The order of the levels of the Hulthén potential

In the continuum in three dimensions, H = −½∇² + V(r) in atomic units, with V(r) = −0.01/(e^(0.01r) − 1). A level's label starts with its number of radial nodes plus ℓ + 1. In what order do the lowest levels come, and how short a proof does each step have?

Bounds are rounded outwards (lower ones down, upper ones up), and each staircase's heights away from the curve that it bounds, sometimes with an extra margin. Gaps between levels come from the printed numbers.

At a fixed energy ε, w = √r times the radial function obeys w″ = Qw in the variable ln r, with Q = (ℓ + ½)² + 2r²(V − ε). By Sturm's theorem its zeros count the sector's levels below ε, and raising Q can only remove zeros. So a staircase above Q can prove that one level is below ε, and a staircase below Q that the next is above. The table lists consecutive levels from a validated integration, with the running number of states, not counting spin. It then gives the gap to the next level, between the middles of their intervals and relative to the lower one's binding energy, a separating ε, and the fewest steps found for the two staircases, with at most 60 each and round radii.

level | E between | states | gap | ε | steps
1s | −0.4951 and −0.4950 | 1 | 76% | −0.23 | 5 + 4
2s | −0.12005001 and −0.12004999 | 2 | 0.0069% | – | none found
2p | −0.12004167 and −0.12004166 | 5 | 58% | −0.09 | 7 + 6
3s | −0.05066806 and −0.05066805 | 6 | 0.016% | – | none found
3p | −0.05065973 and −0.05065972 | 9 | 0.033% | – | none found
3d | −0.0506431 and −0.0506430 | 14 | 48% | −0.043 | 8 + 7
4s | −0.02645001 and −0.02644999 | 15 | 0.031% | – | none found
4p | −0.02644170 and −0.02644169 | 18 | 0.063% | – | none found
4d | −0.0264251 and −0.0264250 | 23 | – | – | –

On a step of height ±k², let a be k times its length in ln r. Then y = w′/w becomes k(y + k tanh a)/(k + y tanh a) for +k², and k(y − k tan a)/(k + y tan a) for −k². A finite first step starts w at y = k, and the last step adds a zero if it's entered with y < −k. A wall is an infinitely high step, which starts w at zero or ends the count. Each row gives the radius where a step ends, its height (proved in interval arithmetic), a, the new y and the zeros so far. The proof itself uses unrounded a and y.

For 1s < −0.23, Q = 0.01(25 + 46r² − 2r²/(e^(0.01r) − 1)), and a staircase above Q must give at least one zero:
r | height | a | y | zeros
0.38 | 0.26 | – | 0.5099 | 0
0.91 | −0.44 | 0.5793 | 0.05058 | 0
3.3 | −1.18 | 1.399 | −4.905 | 0
6.3 | 6.31 | 1.624 | 3.199 | 1
∞ | wall | – | – | 1

For 2s > −0.23, Q = 0.01(25 + 46r² − 2r²/(e^(0.01r) − 1)), and a staircase below Q must give at most one zero:
r | height | a | y | zeros
0.105 | 0.04 | – | 0.2000 | 0
0.44 | −0.54 | 1.053 | −0.7375 | 0
5.2 | −1.88 | 3.386 | −1.247 | 1
∞ | 2.55 | – | k ≈ 1.597 | 1

For 2p < −0.09, Q = 2.25 + 0.18r² − 0.02r²/(e^(0.01r) − 1), and a staircase above Q must give at least one zero:
r | height | a | y | zeros
1.25 | 2.26 | – | 1.503 | 0
2.2 | 0.05 | 0.1264 | 0.8299 | 0
3.3 | −1.23 | 0.4497 | 0.2164 | 0
7.2 | −2.28 | 1.178 | −2.547 | 0
9.4 | 0.23 | 0.1279 | −7.659 | 0
15 | 14.95 | 1.807 | 4.556 | 1
∞ | wall | – | – | 1

For 3s > −0.09, Q = 0.01(25 + 18r² − 2r²/(e^(0.01r) − 1)), and a staircase below Q must give at most two zeros:
r | height | a | y | zeros
0.09 | 0.07 | – | 0.2646 | 0
0.245 | −0.23 | 0.4803 | 0.01144 | 0
0.48 | −0.67 | 0.5505 | −0.4868 | 0
0.93 | −1.45 | 0.7964 | −2.928 | 0
11 | −5.02 | 5.535 | −0.3836 | 2
∞ | 1.21 | – | k ≈ 1.100 | 2

For 3d < −0.043, Q = 6.25 + 0.086r² − 0.02r²/(e^(0.01r) − 1), and a staircase above Q must give at least one zero:
r | height | a | y | zeros
2.85 | 6.26 | – | 2.502 | 0
4.4 | 1.33 | 0.5008 | 1.515 | 0
5.8 | −0.69 | 0.2295 | 0.9262 | 0
7.4 | −2.12 | 0.3547 | 0.3132 | 0
13.5 | −3.29 | 1.090 | −2.380 | 0
18 | 1.26 | 0.3229 | −6.000 | 0
28.5 | 26.85 | 2.381 | 6.552 | 1
∞ | wall | – | – | 1

For 4s > −0.043, Q = 0.25 + 0.086r² − 0.02r²/(e^(0.01r) − 1), and a staircase below Q must give at most three zeros:
r | height | a | y | zeros
0.073 | 0.1 | – | 0.3162 | 0
0.275 | −0.3 | 0.7265 | −0.1127 | 0
0.75 | −1.2 | 1.099 | −2.831 | 0
3 | −4.9 | 3.069 | −2.441 | 1
18 | −10.2 | 5.722 | −0.2941 | 3
23 | −4.8 | 0.5370 | −1.737 | 3
∞ | 4.8 | – | k ≈ 2.191 | 3